Grand potential of free fermions on the bilayer trellis lattice at T = 1

The infinite bilayer trellis lattice has sites A, B, C and D in each cell (r₁,r₂). The bonds are A–A(1,0), A–B, A–C, A–C(−1,0), A–C(0,−1), B–B(1,0), B–D, B–D(−1,0), B–D(0,−1), C–C(1,0), C–D, D–D(1,0) and their translates, where a bare letter means cell 0. Spinless fermions hop with the one-particle matrix h, whose elements are −1 on every bond, with site energies 1 on A and −1 on B, C, D measured from the chemical potential. With Boltzmann's constant 1, bound W = −1/4 − T ln 2 − Ω, where Ω is the grand potential per site.

Bounds are rounded outwards (lower ones down, upper ones up), and the gaps between them come from the printed numbers.

Over h's eigenvalues ε, Ω = ⟨ε⟩/2 − T⟨ln 2cosh(ε/2T)⟩. So W is the mean of g(x) = ln cosh((1/2)√x) over the spectrum of x = h². As a sum of T ln(1 + x/ν²) over Matsubara frequencies ν, g has derivatives of alternating sign. The largest absolute row sum of h is 7, so x ≤ 49.

Summing the squares in a row of hᵏ gives the diagonal of h²ᵏ.
At A, h²: 7×1² = 7; h⁴: 7² + 11×2² + 8×1² = 101; h⁶: 3×17² + 3×15² + 2×8² + 4×6² + 5² + 2×4² + 16×3² + 8×2² + 6×1² = 2053; h⁸: 101² + 4×60² + 2×56² + 52² + 4×48² + 36² + 2×31² + 6×24² + 20² + 6×16² + 10×12² + 8×8² + 4×6² + 20×4² + 6×2² + 6×1² = 53849.
At B, h²: 7×1² = 7; h⁴: 7² + 2×4² + 2×3² + 10×2² + 6×1² = 145; h⁶: 3×23² + 2×21² + 2×17² + 4×10² + 2×8² + 10×6² + 4² + 16×3² + 2² + 6×1² = 4105.
At C, h²: 7×1² = 7; h⁴: 7² + 2×3² + 12×2² + 6×1² = 121; h⁶: 4×19² + 3×15² + 2×10² + 2×9² + 6×6² + 7×4² + 14×3² + 3×2² + 6×1² = 2953; h⁸: 121² + 80² + 2×74² + 4×72² + 3×56² + 4×48² + 2×39² + 6×32² + 4×24² + 5×20² + 12×12² + 2×10² + 8×8² + 4×6² + 16×4² + 2×2² + 6×1² = 87697.
At D, h²: 7×1² = 7; h⁴: 7² + 2×4² + 2×3² + 11×2² + 6×1² = 149; h⁶: 25² + 2×23² + 2×21² + 19² + 17² + 2×10² + 2×9² + 4×8² + 10×6² + 14×3² + 2×2² + 6×1² = 4333.

For k = 0, 1, …, the moments mₖ = ⟨xᵏ⟩ begin 1, 7, 129, 3361, 104457, 3585467, 130474923, 4924131205. The means of (49 − x)xᵏ begin 42, 214, 2960, 60232, 1532926, 45212960.

A Gauss, Radau or Lobatto rule replaces the spectrum by a few weighted nodes with the same moments up to order K, fixing none, one or both ends of x's range as nodes. The others are the roots of a polynomial that is orthogonal under the weight which vanishes at those ends. The rule integrates a Hermite interpolant of g, whose remainder has one sign, so rules with a node at 0 give lower bounds and the others upper bounds.
K = 1: Lobatto gives (6/7) g(0) + (1/7) g(49), so W ≥ 0.401.
   Gauss gives g(7), so W ≤ 0.699.
K = 2: Radau gives (80/129) g(0) + (49/129) g(129/7), so W ≥ 0.557.
   Radau gives (441/461) g(107/21) + (20/461) g(49) ≈ 0.512 + 0.122, so W ≤ 0.634.
K = 3: Lobatto gives 0.5414 g(0) + 0.4399 g(1480/107) + 0.01867 g(49) ≈ 0 + 0.524 + 0.052, so W ≥ 0.576.
   Gauss, from the roots of 40x² − 1229x + 3443, gives 0.8415 g(3.118) + 0.1585 g(27.61) ≈ 0.293 + 0.307, so W ≤ 0.600.
K = 4: Radau, from the roots of 3443x² − 148815x + 1089316, gives 0.4514 g(0) + 0.47206 g(9.3369) + 0.07651 g(33.89) ≈ 0 + 0.4157 + 0.1699, so W ≥ 0.5856.
   Radau, from the roots of 19631x² − 474076x + 1032012, gives 0.776713 g(2.41925) + 0.213427 g(21.7301) + 0.0098603 g(49) ≈ 0.21444 + 0.35152 + 0.02769, so W ≤ 0.5937.
K = 5: Lobatto, from the roots of x² − 36.2785x + 220.338, gives 0.4122 g(0) + 0.47480 g(7.7136) + 0.10757 g(28.565) + 0.005405 g(49) ≈ 0 + 0.35889 + 0.21341 + 0.01518, so W ≥ 0.5874.
   Gauss, from the roots of 245879x³ − 13306475x² + 160104101x − 230592751, gives 0.6794 g(1.663) + 0.27431 g(15.093) + 0.04630 g(37.36) ≈ 0.13241 + 0.34829 + 0.10951, so W ≤ 0.5903.

Gaps are relative to the last row's midpoint, W ≈ 0.589, and some odd K are skipped.
K | W ≥ | W ≤ | gap/W
6 | 0.58875 | 0.58968 | 0.16%
7 | 0.58899 | 0.58933 | 0.058%
8 | 0.58913 | 0.58926 | 0.022%
10 | 0.589178 | 0.589196 | 0.0031%
12 | 0.5891850 | 0.5891874 | 0.00041%
14 | 0.58918592 | 0.58918624 | 5.4×10⁻⁵%
These rules and 20 exact moments took 0.2 s. The high-temperature series begins 7/8 − 43/64 + 3361/2880 − 591923/215040 ≈ −1.382, with growing terms from the second on. Over a range of T, K = 8 gives:
T | W ≥ | W ≤
4 | 0.209248 | 0.209249
2 | 0.377056 | 0.377057
1 | 0.58913 | 0.58926
1/2 | 0.7775 | 0.7823
1/4 | 0.898 | 0.923

The derivatives of ½√x tanh(√x/2T) and of √x alternate too. At K = 14, the first gives the energy −1.1452507 ≤ ⟨H − μN⟩ ≤ −1.1452464 per site, hence for the entropy s = (⟨H − μN⟩ − Ω)/T, 0.3870824 ≤ s ≤ 0.3870871. The second gives −1.330 ≤ Ω ≤ −1.302 at T = 0.